Choosing moments to bound the energy of a C₂₄H₁₈ hydrocarbon with four hexagons in the Hubbard model

The molecule is C₂₄H₁₈, with the SMILES C(=C(c1ccccc1)c1cccc2ccccc12)c1ccccc1. Its 24 carbons, numbered in that order, have one π orbital each, and the 27 bonds are 1–2–…–8, 9–10–…–18, 19–20–21–22–23–24, 1–19, 2–9, 3–8, 9–18, 13–18 and 19–24. The Hamiltonian is H = −t Σ hᵢⱼ + U Σ nᵢ↑nᵢ↓, where hᵢⱼ = Σσ (c†ᵢσ cⱼσ + h.c.) hops along a bond. Here t = 1 and U = 4, so energies are in units of t.

E₀ is the lowest energy of this finite lattice model with 24 π electrons. Which of 10 families of constraints raise a lower bound on it most?

Bounds are rounded outwards (lower ones down, upper ones up). Unless stated otherwise, gaps and percentages come from the printed numbers.

The Hückel levels are ±2.442, ±2.190, ±2.067, ±1.732, ±1.532, ±1.282, ±1.135, ±1 (three times), ±0.738 and ±0.381, so 24 free electrons close a shell below a gap of 0.762, at a total of −33.00. With the interaction, the best determinant found, which breaks spin symmetry with |n↑ − n↓| up to 0.78, gives E₀ ≤ −12.509, and a matrix-product state of bond dimension 200 gives E₀ ≤ −15.431. Their difference, 2.922, serves as the correlation energy.

A ground state makes the matrix ⟨A†B⟩ positive semidefinite for A, B in any list of operators, and has ⟨A†(Σnᵢ − 24)⟩ = 0, so the least ⟨H⟩ under these conditions is a lower bound. The first list has 1, cᵢσ, nᵢ, nᵢ↑nᵢ↓, cᵢ↑cᵢ↓, the spins Sᵢ and their adjoints. Averaging over spin rotations, particle–hole conjugation and the four permutations of the atoms that preserve H leaves 906 unknown moments, and the bound is −32.998, which up to rounding is no better than dropping the interaction. No state has the optimal moments found. They make atom 19 empty, single and double with probabilities p₀ = 0.000, p₁ = 1.000 and p₂ = 0.000, for which Cauchy–Schwarz limits √(⟨h₁,₁₉⟩² + ⟨h₁₉,₂₀⟩² + ⟨h₁₉,₂₄⟩²) to √(8p₁)(√p₀ + √p₂) = 0.00, yet they have √(0.907² + 1.186² + 1.186²) = 1.91.

At atom 2 the equations of motion are
  [c₂↑, H] = −c₁↑ − c₃↑ − c₉↑ + 4n₂↓c₂↑,
  [n₂↓c₂↑, H] = 4n₂↓c₂↑ − (n₂↓c₁↑ − S⁻₂c₁↓ + c†₁↓c₂↑c₂↓) − (n₂↓c₃↑ − S⁻₂c₃↓ + c†₃↓c₂↑c₂↓) − (n₂↓c₉↑ − S⁻₂c₉↓ + c†₉↓c₂↑c₂↓).
They suggest some of these 10 candidates, each taken together with adjoints, spin-rotated images and i ↔ j:
- Hubbard operators: nᵢ↓cᵢ↑ on the 24 atoms
- bond hops: c†ᵢσ cⱼσ′ on the 27 bonds
- bond pairs: cᵢσ cⱼσ′ on the 27 bonds
- spin-dressed electrons: Sᶻᵢcⱼ↑ + S⁻ᵢcⱼ↓ on the 27 bonds
- pair-dressed holes: c†ⱼ↓cᵢ↑cᵢ↓ on the 27 bonds
- spin twists: Sᵢ×Sⱼ on the 27 bonds
- distant spin dressings: Sᶻᵢcₖ↑ + S⁻ᵢcₖ↓ on the 36 pairs i, k two bonds apart
- two-site density matrices: ρ ⪰ 0 on the 27 bonds
- three-site density matrices: ρ ⪰ 0 on the 36 connected triples
- stationarity conditions: ⟨[H, A†B]⟩ = 0, true of any eigenstate, for A and B of the form cᵢ↑ or nᵢ↓cᵢ↑

Each round tries every candidate left. The table gives the share of the remaining gap that it closes, and the best is kept. A row ends when its family is kept, and too large means over 3500 moments. Nothing tried in round 4 reaches 2%, so we stop there. Figures for sets whose bounds aren't printed use unrounded values.

candidate | round 1 | round 2 | round 3 | round 4
Hubbard operators | 87%
bond hops | 81% | 0% | too large | too large
bond pairs | 48% | 0% | 0% | too large
spin-dressed electrons | 0% | 50%
pair-dressed holes | 48% | 7% | too large | too large
spin twists | 0% | 0% | 12% | 0%
distant spin dressings | 0% | 20% | too large | too large
two-site density matrices | 33% | 0% | 0% | 0%
three-site density matrices | 72% | 16% | 19%
stationarity conditions | 0% | 0% | 0.3% | 1%

round | added | moments | largest block | seconds for the kept set | E₀ ≥ | gap/correlation energy
1 | Hubbard operators | 1192 | 40 | 1.0 | −17.733 | 79%
2 | spin-dressed electrons | 2384 | 82 | 6.6 | −16.578 | 39%
3 | three-site density matrices | 3214 | 82 | 24 | −16.362 | 32%

The spin-dressed electrons work together with the Hubbard operators: they raise the bound by under 0.001 in round 1, but by 1.155 in round 2. Once the Hubbard operators are in, the gain from bond hops falls from 14.290 to under 0.001. Leaving one family out of the final set multiplies its gap by 2.7 (Hubbard operators), 2.1 (spin-dressed electrons) and 1.23 (three-site density matrices).

Here are some uncertified moments of the optima found, beside the symmetry-averaged trial state's. Spin correlations are left out where the energy needn't fix them yet.

moment | round 1 | round 2 | round 3 | trial state
⟨n₁↑n₁↓⟩ | 0.079 | 0.092 | 0.097 | 0.101
⟨n₂↑n₂↓⟩ | 0.103 | 0.113 | 0.119 | 0.121
⟨n₃↑n₃↓⟩ | 0.110 | 0.119 | 0.124 | 0.129
⟨n₄↑n₄↓⟩ | 0.090 | 0.099 | 0.104 | 0.111
⟨n₅↑n₅↓⟩ | 0.095 | 0.102 | 0.106 | 0.112
⟨n₆↑n₆↓⟩ | 0.093 | 0.101 | 0.105 | 0.111
⟨n₉↑n₉↓⟩ | 0.106 | 0.116 | 0.122 | 0.128
⟨h₁₂⟩ | 0.998 | 1.064 | 1.099 | 1.182
⟨h₁,₁₉⟩ | 0.913 | 0.842 | 0.830 | 0.685
⟨h₂₃⟩ | 0.810 | 0.745 | 0.736 | 0.638
⟨h₂₉⟩ | 0.834 | 0.776 | 0.774 | 0.661
⟨h₃₄⟩ | 0.968 | 0.972 | 0.986 | 1.000
⟨h₄₅⟩ | 1.086 | 1.075 | 1.086 | 1.069
⟨h₅₆⟩ | 1.058 | 1.044 | 1.050 | 1.046
⟨S₁·S₂⟩ | – | −0.405 | −0.366 | −0.420
⟨S₁·S₁₉⟩ | – | −0.272 | −0.211 | −0.140
⟨S₂·S₃⟩ | – | −0.233 | −0.158 | −0.113
⟨S₂·S₉⟩ | – | −0.247 | −0.177 | −0.124
⟨S₃·S₄⟩ | – | −0.333 | −0.280 | −0.285
⟨S₄·S₅⟩ | – | −0.388 | −0.345 | −0.333

With the multipliers checked in interval arithmetic, the families kept give −16.362 ≤ E₀ ≤ −15.431. For other values of U, here is the bracket with the first list and Hubbard operators. Adding the bond pairs, spin twists, two-site density matrices or stationarity conditions closes under 0.5% of it in each case.

U | 1 | 2 | 8 | 16
E₀ ≤ | −27.361 | −22.551 | −8.659 | −4.489
E₀ ≥ | −27.678 | −23.541 | −11.430 | −6.410